Classical Heisenberg spins on the 1/5-depleted square lattice, with J₁, J₁′, J₂ and J₃′

The infinite 1/5-depleted square lattice consists of the integer points (x, y) with x + 2y not divisible by 5, with metric R² = x² + y². Each site has a classical unit vector S in three dimensions, and H = Σ J Sᵢ·Sⱼ, counting each pair once, with couplings labelled by symmetry class.

class | R² | example | pairs per site
1 | 1 | (1,0) to (2,0) | 1
1′ | 1 | (0,1) to (1,1) | 1/2
2 | 2 | (1,0) to (0,1), ends share no class-1 neighbours | 1
3′ | 4 | (−1,0) to (1,0), no site at its midpoint | 1/2

Bound the ground-state energy per site, E₀, for (J₁, J₁′, J₂, J₃′) = (8, 3, −2, 1), (−10, −8, 3, −2), (8, 5, 8, 2) and (−4, −3, 2, 1).

Decimal bounds are rounded outwards (lower ones down, upper ones up). Gaps come from the printed bounds.

The Luttinger–Tisza method relaxes |S| = 1 on every site to ⟨|S|²⟩ = 1 on average. The energy is then a quadratic form in Fourier modes, so E₀ ≥ min λ(k), where λ is the lowest eigenvalue of Λ = ½ Σ J e^(ik·r), summed over the separations r from one sublattice to another. Here k·r = ux + vy, and the sublattices are those of (0,1), (0,2), (1,0) and (1,1). The nonzero upper entries are
Λ₁₂ = Λ₃₄ = (1/2)J₁ e^(iv) + (1/2)J₂ e^(i(−u−v))
Λ₁₃ = Λ₂₄ = (1/2)J₁ e^(−iu) + (1/2)J₂ e^(i(u−v))
Λ₁₄ = (1/2)J₁′ e^(iu) + (1/2)J₃′ e^(−2iv)
Λ₂₃ = (1/2)J₁′ e^(iv) + (1/2)J₃′ e^(2iu)

Symmetric points of the zone, with some exact eigenvalues, are:
k₁ = (0°, 0°): (−J₁′ − J₃′)/2 (×2), (J₁′ + J₃′ − 2J₁ − 2J₂)/2, (2J₁ + J₁′ + 2J₂ + J₃′)/2
k₂ = (36°, 72°)
k₃ = (108°, 36°): (J₁′ − J₃′)/2 (×2), (2J₁ − J₁′ − 2J₂ + J₃′)/2, (2J₂ + J₃′ − 2J₁ − J₁′)/2

For (8, 3, −2, 1), in terms of each class's mean C = ⟨Sᵢ·Sⱼ⟩, the energy per site is E = 8C₁ + (3/2)C₁′ − 2C₂ + (1/2)C₃′ ≥ −12. A squared sum of the spins a, b, c, … of a cluster is never negative, and averaging it over the cluster's symmetry images constrains these means. Brackets give the classes of its pairs. Elaborate squares can do better than simple ones, but are listed only where they match the best bound from λ.
On the right triangle a (−1,0), b (1,0), c (0,1) [ac, bc in class 2; ab in 3′], ⟨|a + b − 2c|²⟩ = 6 − 8C₂ + 2C₃′, so L₁ = 3 − 4C₂ + C₃′ ≥ 0. So E + 11 = (1/2)L₁ + 8(1 + C₁) + (3/2)(1 + C₁′) ≥ 0.
In floating point, λ = −4, −8.6394, −11 at the symmetric points. The least found is −11, at k₃.
Collinear spins at azimuth k·r + φ on the site at r (one φ for each sublattice), with k = (108°, 36°), φ = (0°, 144°, −72°, 72°), all at polar angle 90° (as whenever none is given), have C = (−1, −1, 1, 1) and E = −11. So E₀ = −11. Relative to the size of the upper bound, the gaps were 9.1% (bonds) and 0 (squares). The lower bound used only ⟨|S|²⟩ = 1, so it holds for every mode. The uniform mode has eigenvalue 8, so at magnetization M, E ≥ −11 + 19M², and a field h ≥ 38, which adds −hM, saturates the spins.

For (−10, −8, 3, −2), E = −10C₁ − 4C₁′ + 3C₂ − C₃′ ≥ −18.
On the square a (1,0), b (2,0), c (1,1), d (2,1) [ab, ac, bd, cd in 1; ad, bc in a further class 2′, with R² = 2], ⟨|a − b − c + d|²⟩ = 4 − 8C₁ + 4C₂′, so 1 − 2C₁ + C₂′ ≥ 0. On a (0,−1), b (1,0), c (−1,1), d (0,1), e (1,1) [be, cd in 1; de in 1′; ab, bd in 2; ce in a further class 3, with R² = 4; ad in 3′; ac in a further class 4, with R² = 5; ae, bc in a further class 4′, with R² = 5], ⟨|a − b + c − 2d + e|²⟩ = 8 − 6C₁ − 4C₁′ + 2C₂ − 4C₃′ + 2C₃ + 2C₄, so 4 − 3C₁ − 2C₁′ + C₂ − 2C₃′ + C₃ + C₄ ≥ 0. On a (0,−1), b (−1,0), c (1,0), d (−1,1), e (0,1), f (1,1) [cf, de in 1; bd, ef in 1′; ab, ac, be, ce in 2; df in 3; ae, bc in 3′; ad, bf in 4; af, cd in 4′], ⟨|a − b + 2c + d − e − 2f|²⟩ = 12 − 10C₁ + 2C₁′ − 6C₃′ − 4C₃ + 6C₄, so 6 − 5C₁ + C₁′ − 3C₃′ − 2C₃ + 3C₄ ≥ 0. On a (1,−1), b (1,0), c (2,0), d (0,1), e (1,1), f (2,1) [bc, be, cf, ef in 1; ab, de in 1′; ac, bd in 2; bf, ce in 2′; ae, df in 3; ad in 4; af, cd in a further class 4″, with R² = 5], ⟨|3b + d − a − c − e − f|²⟩ = 14 − 8C₁ − 8C₁′ + 8C₂ − 4C₂′ − 2C₄, so 7 − 4C₁ − 4C₁′ + 4C₂ − 2C₂′ − C₄ ≥ 0. Adding these four with weights 10, 2, 1 and 5 cancels C₂′, C₃ and C₄ and leaves L₂ = 59 − 51C₁ − 23C₁′ + 22C₂ − 7C₃′ ≥ 0. So E + 12 = (3/22)L₂ + (67/22)(1 − C₁) + (19/22)(1 − C₁′) + (1/22)(1 − C₃′) ≥ 0.
Here λ = −12, −9.7703, −10 at the symmetric points. The least found is −12, at k₁.
Collinear spins with k = (0°, 0°), φ = (0°, 0°, 0°, 0°) have C = (1, 1, 1, 1) and E = −12. So E₀ = −12. The gaps were 50% (bonds) and 0 (squares).

For (8, 5, 8, 2), E = 8C₁ + (5/2)C₁′ + 8C₂ + C₃′ ≥ −39/2.
On the sites of L₁, ⟨|a + b + 2c|²⟩ = 6 + 8C₂ + 2C₃′, so L₃ = 3 + 4C₂ + C₃′ ≥ 0.
On (1,0), (0,1), (1,1) [ac in 1; bc in 1′; ab in 2], ⟨|3a + b + 2c|²⟩ = 14 + 12C₁ + 4C₁′ + 6C₂, so L₄ = 7 + 6C₁ + 2C₁′ + 3C₂ ≥ 0. So E + 25/2 = L₃ + (5/4)L₄ + (1/2)(1 + C₁) + (1/4)(1 + C₂) ≥ 0.
Here λ = −25/2, −9.3815, −3/2 at the symmetric points. The least found is −25/2, at k₁.
Collinear spins with k = (0°, 0°), φ = (0°, 180°, 180°, 0°) have C = (−1, 1, −1, 1) and E = −25/2. So E₀ = −25/2. The gaps were 56% (bonds) and 0 (squares).

For (−4, −3, 2, 1), E = −4C₁ − (3/2)C₁′ + 2C₂ + (1/2)C₃′ ≥ −8.
On the sites of L₄, L₅ = ⟨|a + b − c|²⟩ = 3 − 2C₁ − 2C₁′ + 2C₂ ≥ 0.
On the square a (0,−1), b (−1,0), c (1,0), d (0,1) [ab, ac, bd, cd in 2; ad, bc in 3′], ⟨|a + b + c + d|²⟩ = 4 + 8C₂ + 4C₃′, so L₆ = 1 + 2C₂ + C₃′ ≥ 0. So E + 21/4 = (3/4)L₅ + (1/4)L₆ + (5/2)(1 − C₁) + (1/4)(1 + C₃′) ≥ 0.
Here λ = −3, −4.7720, −4 at the symmetric points. The least found is −4.7720, at k₂. A grid of N steps along each reciprocal period misses at most B(2π/N)²/8, where B sums bounds on Λ's second derivatives in those phases. With B = 59/25, the grids N = 8, 64, 8192 (refined only where needed, in interval arithmetic) each have the least λ = −4.7720, and so prove E₀ ≥ −4.96, −4.7749, −4.7721.
Collinear spins with k = (36°, 72°), φ = (0°, −72°, 36°, −36°) have C = (1, 0, 0, −1) and E = −9/2. Coplanar spins, optimized in the 16-site cell with periods (4,−2), (2,4) (directions not listed), have C = (0.9363, 0.3512, 0, −1) and E ≤ −4.7720. So −4.7721 ≤ E₀ ≤ −4.7720. The gaps were 68% (bonds), 10% (squares) and 0.0021% (Luttinger–Tisza, all from the grid and rounding).